Onsager's bound for 35 line charges in a round harmonic trap

35 classical line charges (or point vortices) move in a plane: 20 of kind A (charge q = 3, stiffness s = 1) and 15 of kind B (charge q = 1, stiffness s = 6). A pair at distance r has the energy −qq′ ln r, and the trap gives each particle qsρ²/2, where ρ is its distance from the centre. Enclose the lowest energy E₀.

Bounds are rounded outwards (lower ones down, upper ones up). Percentage gaps come from the printed bounds.

Onsager's idea is to smear each charge over a disc of radius a. By Newton's theorem that can only lower the repulsions, and it adds the self-energy q²(1/8 − ½ ln a). The result is a charged fluid, whose energy is convex in its density, so it can't lie below the fluid's equilibrium.

The fluid. A layer that encloses the charge y balances at ρ² = y/s, and adds (y/2)(1 − ln(y/s)) per unit charge, whose integral is y²(3/8 − ¼ ln(y/s)). Stiffer kinds lie inside, with empty gaps between them.
kind | y | ρ | energy
B | 0 to 15 | 0 to 1.581 | 32.834
A | 15 to 75 | 3.873 to 8.66 | −3894.140
The total is −3861.306.

Smearing also raises a particle's trap energy by (1/4)qsa². The two costs are least at a² = q/s, when the disc has the fluid's density, and then total q²(3/8 − ½ ln a). The table uses the unrounded a.
kind | a | cost each | cost in all
A | 1.7321 | 0.90312 | 18.062
B | 0.4082 | 0.82294 | 12.344
Subtracting 30.406 gives E₀ ≥ −3891.72.

The best of 300 numerical descents gives −3891.72 ≤ E₀ ≤ −3887.64. Its particles lie at these ρ:
kind | fluid | crystal | 2a | median distance to the nearest particle of any kind
A | 3.87–8.66 | 7 at 4.92–4.99, 13 at 7.22–7.50 | 3.46 | 2.80
B | 0.00–1.58 | 4 at 0.50–0.51, 11 at 1.19–1.25 | 0.82 | 0.68

Overlapping discs account for 11.1% of the gap (uncertified, from unrounded values): 20 AA pairs within 3.46, the closest at 2.63 (10.5%) and 23 BB pairs within 0.82, the closest at 0.67 (0.6%). The rest is the smeared crystal's energy above the fluid's. Relative to Σq² = 195, the gap is 2.1%. Other shapes, each at its best size, do no better:
smearing | lower bound | gap
hollow rings | −3901.2 | 7.0%
Gaussian clouds | −3895.48 | 4.0%
discs of one radius, 1.14 | −3921.7 | 17%